Charge transfer with four strictly correlated electrons on 8 sites of a simple cubic lattice

A finite lattice model has four electrons, at most one per site. The sites are A (0,0,0), B (0,1,0), C (4,0,0), D (5,0,0), E (5,1,0), F (4,0,1), G (5,0,1), H (5,0,2). The Coulomb pair energy 100/r is rounded to w = 100, 71, 58, 50, 45, 25, 24, 24, 20, 20, 19, 19, 18 at squared distances r² = 1, 2, 3, 4, 5, 16, 17, 18, 25, 26, 27, 29, 30. For 0 ≤ x ≤ 0.7 the mean occupations are ρ = A 0.1 + x, B 0.1 + x, C 0.8 − x, D 1 − x, E 0.6, F 0.5, G 0.7 − x, H 0.2 + x. A plan is a mixture of configurations (lists of occupied sites) with these means, and V(x) is the least mean repulsion of any plan.

The pair energies are
    B  C   D   E   F   G   H
A 100 25  20  20  24  20  19
B     24  20  20  24  19  18
C        100  71 100  71  45
D            100  71 100  50
E                 58  71  45
F                    100  71
G                        100

Lower bounds. For a potential u on the sites, let c be the least of repulsion minus summed u over the 70 configurations. Averaging over a plan gives V(x) ≥ c + Σ u_i ρ_i(x), a line of slope u_A + u_B + u_H − u_C − u_D − u_G. Each u below is optimal at the stated x, and a configuration that attains c is in brackets.
1. At x = 0, u = (2, 0, 221, 250, 179, 208, 221, 116) has c = 336 − 694 = −358 (ACDG) and Σuρ = 816.3 − 574x, so V ≥ 458.3 − 574x.
2. At x = 0.7, u = (10, 9, 11, 7, 2, 24, 28, 0) has c = 259 − 58 = 201 (ABCG) and Σuρ = 50.5 − 27x, so V ≥ 251.5 − 27x.
3. Lines 1 and 2 cross at x ≈ 0.38, where u = (1, 0, 145, 175, 141, 142, 156, 103) has c = 293 − 459 = −166 (ADEF) and Σuρ = 576.5 − 372x, so V ≥ 410.5 − 372x.
4. Lines 1 and 3 cross at x ≈ 0.24, where u = (2, 0, 184, 200, 142, 180, 181, 104) has c = 336 − 567 = −231 (ACDG) and Σuρ = 670.1 − 459x, so V ≥ 439.1 − 459x.
5. Lines 2 and 3 cross at x ≈ 0.46, where u = (5, 4, 31, 61, 38, 39, 53, 0) has c = 259 − 109 = 150 (ABDF) and Σuρ = 166.1 − 136x, so V ≥ 316.1 − 136x.
6. Lines 1 and 4 cross at x ≈ 0.17, where u = (2, 0, 209, 225, 167, 195, 196, 104) has c = 336 − 632 = −296 (ACDG) and Σuρ = 748.1 − 524x, so V ≥ 452.1 − 524x.
7. Lines 3 and 4 cross at x ≈ 0.33, where u = (2, 0, 147, 200, 142, 143, 181, 104) has c = 336 − 530 = −194 (ACDG) and Σuρ = 622 − 422x, so V ≥ 428 − 422x.
8. Lines 2 and 5 cross at x ≈ 0.59, where u = (5, 4, 19, 49, 31, 32, 41, 0) has c = 259 − 90 = 169 (ABDF) and Σuρ = 128.4 − 100x, so V ≥ 297.4 − 100x.
9. Lines 1 and 6 cross at x ≈ 0.12, where u = (2, 0, 211, 237, 179, 195, 208, 106) has c = 336 − 658 = −322 (ACDG) and Σuρ = 777.7 − 548x, so V ≥ 455.7 − 548x.
10. Lines 5 and 8 cross at x ≈ 0.52, where u = (5, 4, 26, 56, 38, 39, 48, 0) has c = 259 − 104 = 155 (ABDF) and Σuρ = 153.6 − 121x, so V ≥ 308.6 − 121x.
11. Lines 2 and 8 cross at x ≈ 0.63, where u = (10, 9, 19, 23, 10, 32, 36, 0) has c = 259 − 74 = 185 (ABCG) and Σuρ = 87.3 − 59x, so V ≥ 272.3 − 59x.
12. Lines 8 and 11 cross at x ≈ 0.61, where u = (5, 4, 19, 28, 10, 32, 41, 0) has c = 259 − 69 = 190 (ABCG) and Σuρ = 94.8 − 79x, so V ≥ 284.8 − 79x.

Upper bounds. At both ends, and wherever the highest line changes, a plan attains it:
x = 0: 0.3 CDEG + 0.2 CDFH + 0.2 DEFG + 0.1 ACDG + 0.1 BCDG + 0.1 CDEF costs 0.3·513 + 0.2·437 + 0.2·500 + 0.1·336 + 0.1·334 + 0.1·500 = 458.3.
Lines 1 and 9, x = 2.6/26 = 0.1: 0.3 DEFH + 0.2 ACDG + 0.2 BCDG + 0.1 CDEF + 0.1 CDEG + 0.1 CEFG costs 0.3·395 + 0.2·336 + 0.2·334 + 0.1·500 + 0.1·513 + 0.1·471 = 400.9.
Lines 9 and 6, x = 3.6/24 = 0.15: 0.35 DEFH + 0.25 BCDG + 0.15 ACDG + 0.1 ACEG + 0.1 CDEF + 0.05 CEFG costs 0.35·395 + 0.25·334 + 0.15·336 + 0.1·278 + 0.1·500 + 0.05·471 = 373.5.
Lines 6 and 4, x = 13/65 = 0.2: 0.3 BCDG + 0.3 DEFH + 0.2 ACEG + 0.1 ADEF + 0.1 CDFH costs 0.3·334 + 0.3·395 + 0.2·278 + 0.1·293 + 0.1·437 = 347.3.
Lines 4 and 7, x = 11.1/37 = 0.3: 0.3 BCEG + 0.2 ADFH + 0.2 DEFH + 0.1 ACDH + 0.1 ADEF + 0.1 BCDG costs 0.3·276 + 0.2·255 + 0.2·395 + 0.1·259 + 0.1·293 + 0.1·334 = 301.4.
Lines 7 and 3, x = 17.5/50 = 0.35: 0.35 BCEG + 0.3 ADFH + 0.1 ADEF + 0.1 BCDH + 0.1 DEFH + 0.05 ADEH costs 0.35·276 + 0.3·255 + 0.1·293 + 0.1·257 + 0.1·395 + 0.05·254 = 280.3.
Lines 3 and 5, x = 94.4/236 = 0.4: 0.3 ADFH + 0.3 BCEG + 0.1 ADEF + 0.1 ADEH + 0.1 BCEH + 0.1 BDFH costs 0.3·255 + 0.3·276 + 0.1·293 + 0.1·254 + 0.1·223 + 0.1·254 = 261.7.
Lines 5 and 10, x = 7.5/15 = 0.5: 0.3 ADFH + 0.3 BCEH + 0.2 ABEG + 0.1 ADEF + 0.1 BDFH costs 0.3·255 + 0.3·223 + 0.2·250 + 0.1·293 + 0.1·254 = 248.1.
Lines 10 and 8, x = 11.2/21 = 8/15: 0.3 ADFH + 4/15 BCEH + 1/6 ABEG + 0.1 ABDF + 0.1 BEFH + 1/15 ADEH costs 0.3·255 + (4/15)·223 + (1/6)·250 + 0.1·259 + 0.1·236 + (1/15)·254 = 3661/15.
Lines 8 and 12, x = 12.6/21 = 0.6: 0.2 ABDH + 0.2 AEFH + 0.2 BCEH + 0.1 ABDF + 0.1 ABEG + 0.1 ADFH + 0.1 BEFH costs 0.2·227 + 0.2·237 + 0.2·223 + 0.1·259 + 0.1·250 + 0.1·255 + 0.1·236 = 237.4.
Lines 12 and 11, x = 12.5/20 = 0.625: 0.275 ABDH + 0.275 AEFH + 0.15 BCEH + 0.125 BEFH + 0.1 ABDF + 0.05 ABEG + 0.025 ABCG costs 0.275·227 + 0.275·237 + 0.15·223 + 0.125·236 + 0.1·259 + 0.05·250 + 0.025·259 = 235.425.
Lines 11 and 2, x = 20.8/32 = 0.65: 0.35 ABDH + 0.25 AEFH + 0.15 BEFH + 0.1 ABEF + 0.1 BCEH + 0.05 ABCG costs 0.35·227 + 0.25·237 + 0.15·236 + 0.1·246 + 0.1·223 + 0.05·259 = 233.95.
x = 0.7: 0.3 ABDH + 0.2 AEFH + 0.2 BEFH + 0.1 ABCH + 0.1 ABEF + 0.1 ABEH costs 0.3·227 + 0.2·237 + 0.2·236 + 0.1·231 + 0.1·246 + 0.1·222 = 232.6.
Mixing neighbouring plans attains it in between, so V is exact throughout. Its greatest sag below its end-to-end chord is 67.63, and relative to that the largest gap was 42% with 2 lines, 21% with 3 or 4, 3.9% with 5 to 7, 1.0% with 8 to 10 and 0.38% with 11.

At a kink two potentials are optimal, so their difference stops a combination of counts n from fluctuating:
x | slope | in every optimal plan
0.1 | −574 → −548 | 13n(ABE) + 3n(CH) = 16
0.15 | −548 → −524 | 6n(ABF) + 5n(CH) = 11
0.2 | −524 → −459 | 5n(ABH) + 2n(FG) = 7
0.3 | −459 → −422 | n(CF) = 1
0.35 | −422 → −372 | n(B) − n(C) − 24n(DG) = −24, and also n(DG) = 1
0.4 | −372 → −136 | 107n(AB) − 11n(CD) = 96
0.5 | −136 → −121 | n(CDG) = 1
8/15 | −121 → −100 | n(ABH) = 2
0.6 | −100 → −79 | n(DE) = 1
0.625 | −79 → −59 | n(AB) − n(DG) = 1
0.65 | −59 → −27 | n(ABH) − n(D) = 2
For any bias b between −372 and −136, V(x) − bx is least at x = 0.4.